A particle in a polyiamond of 13 triangles

·· ▼A ▲B ▼C ▲D ··
·· ▲E ▼F ▲G ▼H ▲I
▲J ▼K ▲L ▼M ·· ··

These equilateral triangles of side 1 are joined along their common edges. Bound the lowest eigenvalue λ₁ of the continuum −∇² with hard walls. How much must be known about the higher levels?

Bounds are rounded outwards (lower ones down, upper ones up), and the tabulated levels μ are rounded down and Ritz values up. Gaps come from the printed bounds.

The area is 13√3/4, so Faber–Krahn gives λ₁ ≥ 3.227. Along the three lattice directions, chord lengths ℓ are at most (3, 3, 3) in F and G; (3, 3, 2) in B, E, H and M; (3, 2, 2) in C, D, K and L. Each chord costs at least π²/ℓ², |∇ψ|² is 2/3 of the three squared derivatives' sum, and no triangle, listed or not, has a smaller Σ1/ℓ² than the first, so λ₁ ≥ (2π²/3)(1/9 + 1/9 + 1/9) ≥ 2.193.

Crouzeix–Raviart functions are linear on each triangle and match only at edge midpoints. Their lowest level μ obeys μu = 16u − 4s, where s sums u over the other edges of an edge's two triangles. By Collatz–Wielandt, the largest s/u for any positive u on the 14 inner edges bounds μ from below:

edge | u | s | s/u ≤
AB | 32 | 38 + 62 = 100 | 3.125
BC | 38 | 32 + 62 + 25 = 119 | 3.132
BF | 62 | 32 + 38 + 52 + 72 = 194 | 3.130
CD | 25 | 38 + 38 = 76 | 3.040
DH | 38 | 25 + 62 + 32 = 119 | 3.132
EF | 52 | 62 + 29 + 72 = 163 | 3.135
EK | 29 | 52 + 17 + 22 = 91 | 3.138
FG | 72 | 62 + 52 + 62 + 50 = 226 | 3.139
GH | 62 | 38 + 72 + 50 + 32 = 192 | 3.097
GM | 50 | 72 + 62 + 23 = 157 | 3.140
HI | 32 | 38 + 62 = 100 | 3.125
JK | 17 | 29 + 22 = 51 | 3.000
KL | 22 | 29 + 17 + 23 = 69 | 3.137
LM | 23 | 50 + 22 = 72 | 3.131

So μ ≥ 16 − 4×157/50 = 86/25, from GM. Liu's bound 1/λ₁ ≤ 1/μ + (0.1893h)² allows for what such functions miss on triangles of side h. With h = 1 it gives λ₁ ≥ 3.062. From above, take a continuous piecewise linear ψ with these values on the lattice with h = 1/2, where dots lie on the wall:

     ·   ·   ·   ·   ·
       ·   5  10   8   ·
         ·  14  17  10   ·
       ·  13  19  14   5   ·
     ·   9  15  13   ·   ·   ·
   ·   4   8   8   ·
 ·   ·   ·   ·   ·

With Σψ² = 2144 and Σψψ′ = 4820 over neighbouring pairs, λ₁ ≤ 32(6432 − 4820)/(6432 + 4820) ≤ 4.585. On finer meshes, the same two methods give:

h | edges | μ | lower | upper | gap/upper | time
1/2 | 67 | 3.943 | 3.808 | 4.577 | 17% | 5 ms
1/4 | 290 | 4.0882 | 4.051 | 4.274 | 5.2% | 9 ms
1/8 | 1204 | 4.1349 | 4.125 | 4.192 | 1.6% | 20 ms
1/16 | 4904 | 4.150 | 4.147 | 4.168 | 0.50% | 0.1 s (also bounding λ₂ to λ₅)

The finest mesh also proves λ₂ ≥ ρ = 8.06. For a normalized trial state u of energy Λ < ρ and a field σ with div σ = −Λu, let η² = ∫|σ − ∇u|². Lehmann–Goerisch gives 1/λ₁ ≤ 1/Λ + ρη²/(Λ²(ρ − Λ)).

degree | triangles | η² | lower | upper Λ | gap/upper | time
2 | 52 | 0.028 | 4.121 | 4.1793 | 1.4% | 8 ms
4 | 52 | 0.00451 | 4.1510 | 4.1604 | 0.23% | 10 ms
2 | 92, graded | 0.0073 | 4.149 | 4.165 | 0.38% | 9 ms
4 | 132, graded | 2.52×10⁻⁵ | 4.157439 | 4.157492 | 0.0013% | 20 ms

Keep degree 4 without grading, whose lowest Ritz values are 4.1604, 8.084, 11.73 and 14.34. With n states, ρ must bound level n + 1 and exceed the n-th of these.

n | source of ρ | ρ | λ₁ ≥ | gap/4.1604
1 | two equal discs (Krahn–Szegő) | 6.45 | 4.147 | 0.32%
1 | h = 1/2 | 7.26 | 4.149 | 0.27%
1 | h = 1/4 | 7.85 | 4.1508 | 0.23%
1 | h = 1/16 | 8.06 | 4.1510 | 0.23%
2 | h = 1/16 | 11.6 | 4.1533 | 0.17%
4 | h = 1/16 | 17.4 | 4.1544 | 0.14%